Temple and Lehmann bounds for a linear potential with an exponential centre in the p wave

In the continuum in three dimensions, H = −∇² + V(r) (ħ = 1, mass ½), with V(r) = r + e^(−3r). Bound the lowest level E with ℓ = 1, using N-term polynomials in r times r² e^(−r) or in r² times r² e^(−0.2r²) as reduced radial functions. Errors are relative to the kinetic energy.

Bounds are rounded outwards (lower ones down, upper ones up), and Temple's parameter ρ is rounded down. Errors and the gap come from the printed numbers.

Temple's bound, E ≥ ⟨H⟩ − σ²/(ρ − ⟨H⟩) with σ² = ⟨H²⟩ − ⟨H⟩², follows from (H − E)(H − ρ) ≥ 0. It needs a ρ above ⟨H⟩ and no higher than the rest of this sector's spectrum. Interval arithmetic shows V + 2/r² ≥ 7.8076 + 0.069524/sinh²(0.2r) − 6.75 sech²(0.2r). That Pöschl–Teller potential, a constant plus α²s(s − 1)/sinh²(αr) − α²b(b + 1) sech²(αr) with α = 0.2, s = 1.91 and b = 12.5, adds −α²(b − s − 2n)² to that constant for n nodes. It therefore has its second level at 7.8076 − (0.2·8.59)² ≈ 4.856, so take ρ = 4.85. For reference, node counting gives 3.36940293 < E < 3.36940294, with a kinetic energy near 1.11. The tables give the N-term Ritz upper bound, that state's variance and Temple bound, and Lehmann's lower bound. Brackets give errors from the middle of the node count's interval.

For u = r² e^(−r), Hu/u = 4/r − 1 + r + e^(−3r). ⟨1/r⟩ = 1/2 = 0.5, ⟨r⟩ = 5/2 = 2.5 and ⟨e^(−3r)⟩ = 32/3125 = 0.01024, so ⟨H⟩ ≈ 3.51024. The square is 16/r² − 8/r + 9 − 2r + r² + 8e^(−3r)/r − 2e^(−3r) + 2r e^(−3r) + e^(−6r), so ⟨H²⟩ ≈ 5.33333 − 4.00000 + 9.00000 − 5.00000 + 7.50000 + 0.10240 − 0.02048 + 0.02048 + 0.00098 ≈ 12.93671 and σ² ≈ 0.61493. Temple subtracts 0.61493/1.3398 ≈ 0.4590.
With u normalized and ru added, the matrices of 1, H and H² are S ≈ [[1, 2.5], [2.5, 7.5]], H ≈ [[3.51024, 9.01024], [9.01024, 29.7623]] and G ≈ [[12.9367, 33.4726], [33.4726, 125.385]]. From the unrounded entries, Ritz's equation is λ² − 8.83031λ + 18.6307 ≈ 0. Lehmann's bound, the best Temple bound in the span, is the root below ρ of det(G − ρH − λ(H − ρS)), here λ² − 13.3829λ + 32.1454 ≈ 0.
N | Ritz | its σ² | its Temple bound | Lehmann
1 | 3.52 (14%) | 0.615 | 3.05 (29%) | 3.05 (29%)
2 | 3.49 (11%) | 0.789 | 2.90 (42%) | 3.13 (22%)
3 | 3.415 (4.1%) | 0.217 | 3.26 (9.9%) | 3.342 (2.5%)
4 | 3.3749 (0.50%) | 0.0469 | 3.343 (2.4%) | 3.357 (1.1%)
6 | 3.37165 (0.20%) | 0.03054 | 3.350 (1.7%) | 3.3664 (0.27%)
8 | 3.369470 (0.0060%) | 0.00163 | 3.3683 (0.099%) | 3.36897 (0.039%)
At N = 8 (80 ms), the Ritz state's innermost 1% of probability carries 69% of σ², and its outermost 1% carries 16%.

For u = r² e^(−0.2r²), Hu/u = 2 + r − 0.16r² + e^(−3r). ⟨r⟩ = 4√10/(3√π) ≈ 2.378832, ⟨r²⟩ = 25/4 = 6.25 and ⟨e^(−3r)⟩ ≈ 0.005988750, so ⟨H⟩ ≈ 3.384821. The square is 4 + 4r + 0.36r² − 0.32r³ + 0.0256r⁴ + 4e^(−3r) + 2r e^(−3r) − 0.32r²e^(−3r) + e^(−6r), so ⟨H²⟩ ≈ 4.00000 + 9.51533 + 2.25000 − 5.70920 + 1.40000 + 0.02395 + 0.01452 − 0.00326 + 0.00035 ≈ 11.49169 and σ² ≈ 0.03468. Temple subtracts 0.03468/1.465 ≈ 0.02367.
Adding r²u gives S ≈ [[1, 6.25], [6.25, 54.6875]], H ≈ [[3.38482, 21.6014], [21.6014, 214.378]] and G ≈ [[11.4917, 75.4889], [75.4889, 870.967]]. From the unrounded entries, Ritz's equation is λ² − 8.285939λ + 16.57666 ≈ 0. Lehmann's is λ² − 9.025712λ + 19.03945 ≈ 0.
N | Ritz | its σ² | its Temple bound | Lehmann
1 | 3.38483 (1.4%) | 0.03468 | 3.3611 (0.75%) | 3.3611 (0.75%)
2 | 3.3765 (0.64%) | 0.0233 | 3.3606 (0.79%) | 3.3611 (0.75%)
3 | 3.3705 (0.099%) | 0.00537 | 3.3668 (0.23%) | 3.3678 (0.14%)
4 | 3.3697181 (0.028%) | 0.002100 | 3.3682 (0.11%) | 3.3684 (0.090%)
6 | 3.369433 (0.0027%) | 0.000292 | 3.36923 (0.016%) | 3.36924 (0.015%)
8 | 3.3694067 (0.00034%) | 0.0000507 | 3.369372 (0.0028%) | 3.369372 (0.0028%)
At N = 8 (1.8 s), the Ritz state's innermost 1% of probability carries 16% of σ², and its outermost 1% carries 20%. The node count's ρ = 4.89 would take Lehmann's bound to 3.369375 (0.0025%).

With ρ = 4.85, the tables give at best 3.369372 ≤ E ≤ 3.3694067, a gap of 0.0031%.